Which of P, Q, G, T1 and T2 are needed: 8 electrons in 6 orbitals of propadienone with its C2–C3 bond stretched to 2.05 Å

Propadienone (C₃H₂O, SMILES C=C=C=O, with its heavy atoms numbered from the left), with its C2–C3 bond stretched from 1.27 to 2.05 Å. It lies in the xy plane. Bond lengths in Å: C3–O 1.17. We keep 8 electrons in 6 localized RHF/6-31G orbitals, and freeze the other 20. Filled in the mean field: 1 = sp(O), 2 = sp(C3), 3 = πz(C3–O), 4 = sp(C2). Empty: 5 = πz*(C3–O), 6 = p(C2).

H = Σ h_pq E_pq + ½ Σ (pq|rs)(E_pq E_rs − δ_qr E_ps), where E_pq = a_p†a_q + b_p†b_q, and a and b annihilate up and down electrons. Our bounds are for this finite model, defined by these rounded integrals, with h_pq = h_qp, (pq|rs) = (qp|rs) = (rs|pq) and all others zero. Repulsion integrals under 2 were replaced by their mean field. All energies are in millihartree.
h11 = −3844, h22 = −3179, h33 = −3544, h44 = −2584, h55 = −3049, h66 = −2138, h12 = 30, h14 = −23, h16 = −32, h24 = −161, h26 = −147, h35 = 202, h46 = 122
(11|11) = 895, (11|22) = 278, (11|33) = 630, (11|44) = 170, (11|55) = 455, (11|66) = 158, (22|22) = 644, (22|33) = 368, (22|44) = 342, (22|55) = 517, (22|66) = 321, (33|33) = 629, (33|44) = 205, (33|55) = 513, (33|66) = 191, (44|44) = 658, (44|55) = 264, (44|66) = 552, (55|55) = 568, (55|66) = 247, (66|66) = 608
(13|13) = 75, (15|15) = 40, (23|23) = 21, (24|24) = 10, (25|25) = 80, (26|26) = 28, (35|35) = 143, (46|46) = 82, (56|56) = 4
(11|12) = 8, (11|16) = 22, (11|24) = −4, (11|26) = 28, (11|35) = −198, (11|46) = −9, (22|12) = −7, (22|14) = 4, (22|24) = 14, (22|26) = 74, (22|35) = 109, (22|46) = −38, (33|12) = −5, (33|14) = 3, (33|16) = 11, (33|24) = −3, (33|26) = 41, (33|35) = −120, (33|46) = −14, (44|16) = −8, (44|24) = 10, (44|26) = −40, (44|35) = 42, (55|12) = −10, (55|14) = 4, (55|16) = 5, (55|24) = 2, (55|26) = 64, (55|35) = 26, (55|46) = −22, (66|16) = −9, (66|24) = 7, (66|26) = −49, (66|35) = 39, (66|46) = −29
(12|26) = −2, (12|35) = −6, (13|15) = −52, (13|25) = 4, (13|34) = 2, (14|46) = −2, (15|23) = −6, (15|25) = −14, (15|45) = 2, (15|56) = −2, (16|26) = 2, (16|35) = −7, (23|25) = 40, (23|36) = 4, (23|56) = 8, (24|35) = 3, (24|46) = −18, (25|36) = 8, (25|45) = −2, (25|56) = 17, (26|35) = 17, (26|46) = −2, (35|46) = −6, (36|56) = 2

We want the energy E of the lowest singlet to within 0.2. In which order should the standard conditions be added, and which make others redundant? The variational 2-RDM (two-electron reduced density matrix) lower bound, or bootstrap, is a semidefinite program. Its unknowns are the one- and two-body moments (expectation values), and it minimizes ⟨H⟩ under conditions that the true state meets. The moments that it finds, the minimizer, need not be those of any state. They can be taken real, and averaged over spin rotations and the changes of orbitals' signs that leave H unchanged. They obey the sum rules ⟨N⟩ = 8, ⟨E_pq N⟩ = 8⟨E_pq⟩ and ⟨S²⟩ = 0, with ⟨b_p†a_q S₊⟩ = 0 since S₊ = Σ a_p†b_p annihilates a singlet. The usual conditions are ⟨O†O⟩ ≥ 0 for every O that removes two electrons (the P condition), adds two (Q) or moves one (G), and each splits into a singlet and a triplet block by the spin of O. We start with P alone. We leave aside doublet T2, which is by far the largest block. At each step we try several further conditions, and keep the cheapest that meets the target, or else the cheapest that gains at least nine tenths as much as the best.

For orbital 1, say, α1 = a1†a1, β1 = b1†b1, α1′ = 1 − α1, n1 = E11, m1 = 2 − n1, S1 is its spin, and z1, s1 and d1 project on zero, single and double occupation. A configuration lists the number of electrons in each orbital. The upper bound comes from a trial state, here the lowest singlet eigenvector, at −15758.778. Its main configurations, with their weights rounded down, are 222200 94.4%, 222002 1.9%, 220220 1.9%, 202220 0.77%, 212102 0.19%, 221210 0.18%. Numbers are computed in floating point unless they are called proved. Proved bounds are rounded outwards. Unproved energies and gains can be off by 1 in their last digit, as we round them so that they add up. Working uses the printed numbers, an expectation value given without working uses the unrounded moments, and a 0 may be a small number rounded.

Step 1. P alone gives −21509.072, which leaves a gap of 5750.294. We show a few of the moments, rounded, in units of 10⁻³. We mostly pick ones that differ a lot from the trial state's, or that a test below depends on.
moment | meaning | trial state | minimizer
m1 | holes in sp(O) | 1 | −1995
m3 | holes in πz(C3–O) | 43 | 1997
z1 | sp(O) empty | 0 | −2995
m1m4 | holes in sp(O) times holes in sp(C2) | 0 | 9492
S1·S4 | spin correlation of sp(O) and sp(C2) | 0 | −2023
E42 | an electron from sp(C3) to sp(C2) | 14 | 1805
E64 | an electron from sp(C2) to p(C2) | −21 | −495
Against the trial state, the minimizer changes the terms of H that move no electrons by −5043.25. Among the others, it saves most on moving an electron from sp(C3) to sp(C2) (−677.96).

To find the numbered tests, we scan thousands of simple inequalities at the minimizer, and pick a few that it breaks, favouring short ones with a large estimated gain.

(1) An odd number of electrons in πz(C3–O) and sp(C2) leaves a net spin. With Y = 2 m1 + m3 − m4 + 1 and T = S3 − S4, Y + 2Tz is odd, so its square is at least 1, and averaging over rotations gives 3Y² + 4T² ≥ 3.
⟨Y²⟩ = ⟨1 + 8 m1 + 3 m3 − m4 + 8 z1 + 2 z3 + 2 z4 + 4 m1m3 − 4 m1m4 − 2 m3m4⟩ = 1000 + 8(−1995) + 3(1997) − (−698) + 8(−2995) + 2(1001) + 2(−1698) + 4(−3997) − 4(9492) − 2(−1403) = −84775
⟨T²⟩ = ⟨¾ s3 + ¾ s4 − 2 S3·S4⟩ = ¾(−5) + ¾(2697) − 2(0) = 2019
⟨3Y² + 4T² − 3⟩ = 3(−84775) + 4(2019) − 3000 = −249249, which is impossible. The trial state gives 537.

(2) This tests a diagonal element of Q on sp(O), with u = a1†b1†.
⟨u†u⟩ = ⟨α1′β1′⟩ = ⟨z1⟩ = −2995, which is impossible. The trial state gives 0.3.

Erdahl's T1 condition is ⟨O†O + OO†⟩ ≥ 0 for any sum O of products of three annihilators. The three-body terms cancel. T2 is like T1, but for products of a creator followed by two annihilators. Doublet or quartet limits O to that spin.
A condition's cost is its number of Lagrange multipliers: one for an equation or inequality, and r(r + 1)/2 for each spin block with r rows, which makes 2034 for P, Q and G. Its least eigenvalue is that of its matrix at the current minimizer, in the moments' units, with a row for each distinct product of operators. Its gain is the rise in the bound when we add it and solve again.
condition | cost | least eigenvalue | gain
singlet Q | 231 | −2997 | 4238.053
triplet Q | 120 | −1000 | 3098.233
singlet G | 666 | −11990 | 5715.248
triplet G | 666 | −5995 | 4172.728
doublet T1 | 2485 | −2998 | 4602.064
quartet T1 | 210 | −1000 | 3094.917
quartet T2 | 4095 | −5995 | 5386.270
We keep singlet G, and the gap falls to 35.046.

Step 2.
moment | meaning | trial state | minimizer
d5 | πz*(C3–O) doubly occupied | 29 | 95
n5 | electrons in πz*(C3–O) | 61 | 162
m3n5 | holes in πz(C3–O) times electrons in πz*(C3–O) | 83 | 172
S2·S4 | spin correlation of sp(C3) and sp(C2) | −2 | −47
E53² | a pair from πz(C3–O) to πz*(C3–O) | −276 | −463
With K = n5 + n6 electrons excited, ⟨K(K − 1)⟩/⟨K⟩ would be 1 for double excitations alone. It is 1.03 in the trial state and 2.01 in the minimizer, whose excitations come in larger bunches.

(3) This tests the spins and occupations of πz(C3–O) and πz*(C3–O) with the Q operators u = a3†b5† and v = b3†a5†.
⟨u†u⟩ = ⟨α3′β5′⟩ = ⟨½ m3 − ¼ m3n5 − ⅓ S3·S5⟩ = ½(52) − ¼(172) − ⅓(−26) ≈ −8.3, which is already impossible
⟨v†v⟩ = ⟨β3′α5′⟩ = ⟨½ m3 − ¼ m3n5 − ⅓ S3·S5⟩ = ½(52) − ¼(172) − ⅓(−26) ≈ −8.3, which is already impossible
⟨u†v⟩ = ⟨−a3†b5†b3a5⟩ = ⟨⅔ S3·S5⟩ = ⅔(−26) ≈ −17.3
For O = u + v, ⟨O†O⟩ = −8.3 + (−8.3) + 2(−17.3) ≈ −51, which is impossible. The trial state gives 0.4.

(4) This tests the spins and occupations of πz(C3–O) and πz*(C3–O) with the G operators u = b5†a5 and v = b3†a3.
⟨u†u⟩ = ⟨α5β5′⟩ = ⟨½ n5 − d5⟩ = ½(162) − 95 = −14, which is already impossible
⟨v†v⟩ = ⟨α3β3′⟩ = ⟨½ m3 − z3⟩ = ½(52) − 18 = 8
⟨u†v⟩ = ⟨−a3†b5†b3a5⟩ = ⟨⅔ S3·S5⟩ = ⅔(−26) ≈ −17.3
For O = 2u + v, ⟨O†O⟩ = 4(−14) + 8 + 4(−17.3) ≈ −117, which is impossible. The trial state gives 3.4.

condition | cost | least eigenvalue | gain
singlet Q | 231 | −82 | 26.309
triplet Q | 120 | −25 | 10.173
triplet G | 666 | −43 | 10.091
doublet T1 | 2485 | −71 | 15.962
quartet T1 | 210 | −23 | 6.370
quartet T2 | 4095 | −82 | 29.128
We keep singlet Q, and the gap falls to 8.737.

Step 3. The unit is now 10⁻⁴.
moment | meaning | trial state | minimizer
d6 | p(C2) doubly occupied | 231 | 319
m3n6 | holes in πz(C3–O) times electrons in p(C2) | 38 | 486
n5n6 | electrons in πz*(C3–O) times electrons in p(C2) | 44 | 723
S3·S6 | spin correlation of πz(C3–O) and p(C2) | 3 | 88
E53² | a pair from πz(C3–O) to πz*(C3–O) | −2760 | −3091
⟨K(K − 1)⟩/⟨K⟩ is 2.26, against 1.03 in the trial state.

(5) This tests the spins and occupations of πz(C3–O), sp(C2) and p(C2) with the T1 operators u = b3a4a6, v = a3a4b6 and w = a3b4a6, writing (u,v) for ⟨u†v + vu†⟩.
(u,u) = ⟨β3α4α6 + β3′α4′α6′⟩ = ⟨½ n6 + ¼ m3m4 − ¼ m3n6 − ¼ m4n6 − ⅓ S3·S4 − ⅓ S3·S6 + ⅓ S4·S6⟩ = ½(568) + ¼(343) − ¼(486) − ¼(1014) − ⅓(77) − ⅓(88) + ⅓(−54) ≈ −78, which is already impossible
(v,v) = ⟨α3α4β6 + α3′α4′β6′⟩ = ⟨½ n6 + ¼ m3m4 − ¼ m3n6 − ¼ m4n6 + ⅓ S3·S4 − ⅓ S3·S6 − ⅓ S4·S6⟩ = ½(568) + ¼(343) − ¼(486) − ¼(1014) + ⅓(77) − ⅓(88) − ⅓(−54) ≈ 9.1
(w,w) = ⟨α3β4α6 + α3′β4′α6′⟩ = ⟨½ n6 + ¼ m3m4 − ¼ m3n6 − ¼ m4n6 − ⅓ S3·S4 + ⅓ S3·S6 − ⅓ S4·S6⟩ = ½(568) + ¼(343) − ¼(486) − ¼(1014) − ⅓(77) + ⅓(88) − ⅓(−54) ≈ 16.4
(u,v) = ⟨−a3†b6†b3a6⟩ = ⟨⅔ S3·S6⟩ = ⅔(88) ≈ 59
(u,w) = ⟨−a3†b4†b3a4⟩ = ⟨⅔ S3·S4⟩ = ⅔(77) ≈ 51
(v,w) = ⟨−a4†b6†b4a6⟩ = ⟨⅔ S4·S6⟩ = ⅔(−54) = −36
For O = 2u − v − w, (O,O) = 4(−78) + 9.1 + 16.4 − 4(59) − 4(51) + 2(−36) = −798.5, which is impossible. The trial state gives 101.

(6) This tests the spins and occupations of πz(C3–O), sp(C2) and p(C2) with the T2 operators u = b4†b3a4 and v = b6†b3a6.
(u,u) = ⟨β3α4β4′ + β3′α4′β4⟩ = ⟨½ m4 − z4 − ⅔ S3·S4⟩ = ½(411) − 283 − ⅔(77) ≈ −129, which is already impossible
(v,v) = ⟨β3α6β6′ + β3′α6′β6⟩ = ⟨½ n6 − d6 − ⅔ S3·S6⟩ = ½(568) − 319 − ⅔(88) ≈ −94, which is already impossible
(u,v) = ⟨−a4†b6†b4a6⟩ = ⟨⅔ S4·S6⟩ = ⅔(−54) = −36
For O = u + v, (O,O) = −129 + (−94) + 2(−36) = −295, which is impossible. The trial state gives 19.7.

condition | cost | least eigenvalue | gain
triplet Q | 120 | −73 | 6.355
triplet G | 666 | −187 | 5.632
doublet T1 | 2485 | −190 | 6.712
quartet T1 | 210 | −68 | 4.622
quartet T2 | 4095 | −243 | 8.092
We keep quartet T2, and the gap falls to 0.645.

Step 4.
moment | meaning | trial state | minimizer
m1m3 | holes in sp(O) times holes in πz(C3–O) | 1 | −20
m2n6 | holes in sp(C3) times electrons in p(C2) | 80 | 140
m4n5 | holes in sp(C2) times electrons in πz*(C3–O) | 41 | 168
n5n6 | electrons in πz*(C3–O) times electrons in p(C2) | 44 | 185
E62 | an electron from sp(C3) to p(C2) | −26 | −77
Against the trial state, the minimizer changes the terms of H that move no electrons by +1.64. Among the others, it saves most on moving an electron from sp(C3) to p(C2) (−0.43), then a pair from sp(C3) to p(C2) (−0.42), then an electron from πz(C3–O) to πz*(C3–O) (−0.39).
⟨K(K − 1)⟩/⟨K⟩ is 1.23, against 1.03 in the trial state.

(7) This tests the spins and occupations of sp(O) and πz(C3–O) with the Q operators u = a1†b3† and v = b1†a3†.
⟨u†u⟩ = ⟨α1′β3′⟩ = ⟨¼ m1m3 − ⅓ S1·S3⟩ = ¼(−20) − ⅓(−5) ≈ −3.3, which is already impossible
⟨v†v⟩ = ⟨β1′α3′⟩ = ⟨¼ m1m3 − ⅓ S1·S3⟩ = ¼(−20) − ⅓(−5) ≈ −3.3, which is already impossible
⟨u†v⟩ = ⟨−a1†b3†b1a3⟩ = ⟨⅔ S1·S3⟩ = ⅔(−5) ≈ −3.3
For O = u + v, ⟨O†O⟩ = −3.3 + (−3.3) + 2(−3.3) = −13.2, which is impossible. The trial state gives 0.4.

(8) This tests the amplitude for moving two electrons from πz(C3–O) and πz*(C3–O) to sp(C3) and p(C2) with the T1 operators u = a2a4a6 and v = a3a4a5.
(u,u) = ⟨α2α4α6 + α2′α4′α6′⟩ = ⟨½ n6 + ¼ m2m4 − ¼ m2n6 − ¼ m4n6 + ⅓ S2·S4 + ⅓ S2·S6 + ⅓ S4·S6⟩ = ½(506) + ¼(62) − ¼(140) − ¼(894) + ⅓(−22) + ⅓(−10) + ⅓(−3) ≈ −1.7, which is already impossible
(v,v) = ⟨α3α4α5 + α3′α4′α5′⟩ = ⟨½ n5 + ¼ m3m4 − ¼ m3n5 − ¼ m4n5 + ⅓ S3·S4 + ⅓ S3·S5 + ⅓ S4·S5⟩ = ½(657) + ¼(102) − ¼(842) − ¼(168) + ⅓(−2) + ⅓(−20) + ⅓(−7) ≈ 92
(u,v) = ⟨a2†a6†a5a3⟩ = ⟨⅙ E23E65 − ⅙ E63E25⟩ = ⅙(−67) − ⅙(11) = −13
For O = 7u + v, (O,O) = 49(−1.7) + 92 + 14(−13) ≈ −173, which is impossible. The trial state gives 34.

condition | cost | least eigenvalue | gain
triplet Q | 120 | −7.5 | 0.341
triplet G | 666 | −2.0 | 0.017
doublet T1 | 2485 | −8.2 | 0.292
quartet T1 | 210 | −3.5 | 0.050
The last addition has cut the gain of triplet G from 5.632 to 0.017. We keep triplet Q, and the gap falls to 0.304.

Step 5.
moment | meaning | trial state | minimizer
m3n6 | holes in πz(C3–O) times electrons in p(C2) | 38 | 85
m4n5 | holes in sp(C2) times electrons in πz*(C3–O) | 41 | 98
n5n6 | electrons in πz*(C3–O) times electrons in p(C2) | 44 | 116
E53² | a pair from πz(C3–O) to πz*(C3–O) | −2760 | −2774
E62² | a pair from sp(C3) to p(C2) | −440 | −536

condition | cost | least eigenvalue | gain
triplet G | 666 | −0.44 | 0.003
doublet T1 | 2485 | −3.8 | 0.135
quartet T1 | 210 | 0.90 | 0.000
We keep doublet T1, and the gap falls to 0.169.

That meets the target. Have later blocks made earlier ones redundant? We try without each, as long as one of P, Q and G stays whole to keep the moments bounded.
without | cost saved | gap
singlet P | 231 | 0.169
triplet P | 120 | 0.169
singlet G | 666 | 0.280
singlet Q | 231 | 3.967
quartet T2 | 4095 | 0.536
triplet Q | 120 | 0.353
doublet T1 | 2485 | 0.304
We drop singlet P, the most costly that the target can spare.

without | cost saved | gap
triplet P | 120 | 0.169
singlet G | 666 | 0.280
quartet T2 | 4095 | 0.536
doublet T1 | 2485 | 0.406
We drop triplet P.

without | cost saved | gap
singlet G | 666 | 0.280
quartet T2 | 4095 | 0.536
doublet T1 | 2485 | 0.406
The target needs each of these.

T2′ extends T2 by letting each of its two squares add its own single annihilators, on any of the same orbitals, to O.
We are left with singlet G, singlet Q, quartet T2, triplet Q and doublet T1, which cost 7597 and leave 0.169. For comparison, P, Q and G leave 1.637, and all nine blocks leave 0.164. Adding all of T2′ to those, at a cost of 30201, would leave 0.013.

For the conditions that we kept, the Lagrange multipliers write H as a constant plus terms with nonnegative expectation values (a sum-of-squares certificate, too long to print). Rounding them and the trial state, checking in exact arithmetic and rounding the result outwards proves −15758.948 ≤ E ≤ −15758.777.
Evaluating the certificate in the trial state shows where the remaining gap is, rounded so as to add up: 0.018 in singlet G, 0.028 in singlet Q, 0.064 in quartet T2, 0.006 in triplet Q and 0.053 in doublet T1.